Certified correlations of the spin-(½, 3/2, ½) Ising–Heisenberg period-three chain with single-ion anisotropy

Each cell n ∈ ℤ has spins aₙ, bₙ and cₙ of lengths ½, 3/2 and ½ (ħ = 1), and

H = Σₙ [aᶻₙbᶻₙ + 0.5 bₙ·cₙ − cₙ·aₙ₊₁ − (bᶻₙ)²].

Bound the mean of O = (bᶻₙ)², averaged over n, in every ground state, and then other correlations.

Bounds, including those on probabilities, are rounded outwards (lower ones down, upper ones up). Widths and probabilities come from the printed bounds.

The spectrum of O runs from 0.25 to 2.25. A matrix-product state of bond dimension χ = 4 has energy at most U = −3.678559 per cell. A ground state of H is a trial state for H + tΣₙO, so if that operator's energy is at least L(t), then t⟨O⟩ ≥ L(t) − U.

For t = 0.25, that operator is the sum of the translates of

K = aᶻ₂bᶻ₂ + 0.5 b₁·c₁ − c₁·a₂ − (bᶻ₁)² + 0.25 (bᶻ₂)².

The lowest sectors of K begin at −2.751 for total Sᶻ = 0, −3.1253 for ±1 and −3.1249 for ±2. So ⟨O⟩ ≥ (−3.126 + 3.678559)/0.25 ≥ 2.210.

For t = −0.25, take

K = aᶻ₂bᶻ₂ + 0.5 b₁·c₁ − c₁·a₂ − 1.5 (bᶻ₁)² + 0.25 (bᶻ₂)².

The lowest sectors of K begin at −3.850 for total Sᶻ = 0, −4.235 for ±1 and −4.234 for ±2. So ⟨O⟩ ≤ (−4.235 + 3.678559)/(−0.25) ≤ 2.226.

Averaged over translations, any state's density matrix on the consecutive sites a₁, b₁, c₁, a₂, b₂, c₂, a₃ (written a₁…a₃) has equal marginals on its first and last four spins. Minimizing the energy over all such matrices, at round values of t picked with hindsight from the optimization below, gives:

t | L(t) | ⟨O⟩
−0.02 | −3.7229573 | ≤ 2.21992
−0.01 | −3.7007569 | ≤ 2.21979
−0.005 | −3.6896580 | ≤ 2.21980
0.005 | −3.6674628 | ≥ 2.21924
0.01 | −3.6563665 | ≥ 2.21925
0.02 | −3.6341765 | ≥ 2.21912

With t optimized for each side (in places only coarsely), and shown rounded, the interval closes as follows. Each row rests on separate certificates, which are not printed. Widths are fractions of the operator's spectral range.

best cluster tried of each length, by L(0) | L(0) | best t found (lower, upper) | ⟨O⟩ | width | time
b₁…b₂ | −3.678562 | 0.0115, −0.0117 | 2.21911 to 2.21992 | 0.041% | 0.3 s
b₁…c₂ | −3.678560 | 0.0074, −0.0075 | 2.21926 to 2.21979 | 0.027% | 0.6 s
a₁…c₂ | −3.678560 | 0.0074, −0.0074 | 2.21926 to 2.21979 | 0.027% | 1 s
a₁…a₃ | −3.678560 | 0.0073, −0.0071 | 2.21926 to 2.21978 | 0.026% | 4 s

Without any U, a₁…a₃ allows 0.25 to 2.25; with U = −3.62499 (χ = 1), 2.129 to 2.25.

The same method bounds other means. The last two columns, from the density matrix that gives L(0) and from the trial state, are uncertified.

operator | spectral range | proved on a₁…a₃ | width | at L(0) | trial state
aᶻₙbᶻₙ | 1.5 | −0.74220 to −0.74205 | 0.010% | −0.74213 | −0.74213
bₙ·cₙ | 2 | −0.9467 to −0.9450 | 0.085% | −0.9459 | −0.9459
cₙ·aₙ₊₁ | 1 | 0.24390 to 0.24405 | 0.015% | 0.24397 | 0.24397
(bᶻₙ)² | 2 | 2.21926 to 2.21978 | 0.026% | 2.21952 | 2.21952
aˣₙbˣₙ + aʸₙbʸₙ | 2 | −0.0010 to 0.0010 | 0.10% | 0.0000 | 0.0000
bᶻₙcᶻₙ | 1.5 | −0.73498 to −0.73471 | 0.018% | −0.73485 | −0.73485
bˣₙcˣₙ + bʸₙcʸₙ | 2 | −0.2120 to −0.2101 | 0.095% | −0.2110 | −0.2110
cᶻₙaᶻₙ₊₁ | 0.5 | 0.24231 to 0.24245 | 0.028% | 0.24238 | 0.24238
cˣₙaˣₙ₊₁ + cʸₙaʸₙ₊₁ | 1 | 0.00153 to 0.00165 | 0.012% | 0.00159 | 0.00159

These averages over n have consequences. The spins bₙ and cₙ are entangled for at least some n, as −0.945 < −0.75, the limit for separable states. The spin bₙ has z component ±3/2 with mean probability 98.4 to 98.5%. The sign of ⟨aˣₙbˣₙ + aʸₙbʸₙ⟩ stays open.